Delsarte–Yudin bounds for 17 pure states on ℂP⁴ with the Riesz repulsion 1/√r

N = 17 pure states of a system with 5 levels act as classical particles. Unit vectors x and y have the distance r = √(1 − |⟨x,y⟩|²). The energy E sums 1/√r over all 136 pairs, and E₀ is its minimum.

Bounds are rounded outwards (lower ones down, upper ones up). Gaps come from the printed bounds.

With t = |⟨x,y⟩|², a pair has f(t) = 1/(1 − t)^(1/4). The zonal polynomials of ℂP⁴ are P₁ = (5t − 1)/4, P₂ = (21t² − 12t + 1)/10, P₃ = (84t³ − 84t² + 21t − 1)/20, P₄ = (330t⁴ − 480t³ + 216t² − 32t + 1)/35, … By the addition theorem, each structure factor S_k = 1 + (2/17) Σ_pairs P_k(t) is a sum of squares. For h = Σ c_k P_k,
E = 144.5 c₀ − 8.5 h(1) + Σ_pairs (f − h) + 8.5 Σ_(k≥1) c_k S_k,
so E₀ ≥ 144.5 c₀ − 8.5 h(1) if h ≤ f and c₁, c₂, … ≥ 0.

Where should h touch f? The uniform moments are ⟨t^j⟩ = 1/5, 1/15, … If S₁ to S_m vanished, a particle's 16 partners would have Σ t^j = 17⟨t^j⟩ − 1 = 12/5, 2/15, … up to j = m. Rule m, the Gauss or Radau quadrature for these sums, puts w partners at each root t of a polynomial. As f's derivatives are nonnegative, its Hermite interpolant there is an h ≤ f. Each has c_k ≥ 0, and proves E₀ ≥ 8.5 Σ w f. The last column is the rule's own 1 + Σ w P_(m+1)(t), which no real configuration can make negative. All entries are calculated from the unrounded t and w.
m | polynomial | t (w) | f(t) | lower bound | S_(m+1)
1 | 20t − 3 | 3/20 (16) | 1.041 | 141.63943 | 0.48
At m = 2 the rule needs w = −27 at t = 0. Rule 1 has S₃ = 1.4, S₄ = 0.82, S₅ = 1.0, S₆ = 1.1, S₇ = 0.95, and nothing negative up to k = 12, so by duality those degrees add nothing.

The tangent at t = 0.15 is, to 7 decimals,
h = 1.0414664 + 0.3063137(t − 0.15)
= 0.9955194 + 0.3063137t
= 1.0567821 + 0.2450509 P₁.
Here f − h = (t − 0.15)² f⁽²⁾(ξ)/2 ≥ 0, h(1) = 1.301833 and E₀ ≥ 141.6394.

The best of 1000 numerical descents has, numerically, 17 inequivalent sites, with t from 0.119 to 0.172. Its verified energy gives 141.63943 ≤ E₀ ≤ 141.64350. Random positions average 145.067, so the correlation energy (the amount that the upper bound saves) is 3.424. Relative to the correlation energy, the gap is 0.12% at degree 1.

Of the remaining gap of 0.00407, Σ (f − h) supplies 94.4% (all shares are uncertified, and from unrounded values). Here the trial's pairs are assigned to the relaxed optimum's nearest shell in t:
r | partners, relaxed | partners, trial | share of gap
0.922 | 16.0 | 16 | 94.4%
The S_k supply 5.6%. Forbidding P_k at degree 1 adds the last column to the relative gap. A 0 means zero within the solvers' tolerance.
k | c_k | relaxed S_k | trial S_k | share of gap | loss
1 | 0.245 | 0 | 0.00011 | 5.6% | 165%

No slack term can exceed the gap, so a ground state has every r ≥ 0.84 (by interval bounds on the last f − h; the trial's least is 0.910) and S₁ ≤ 0.00407/(8.5c₁) ≤ 0.0020.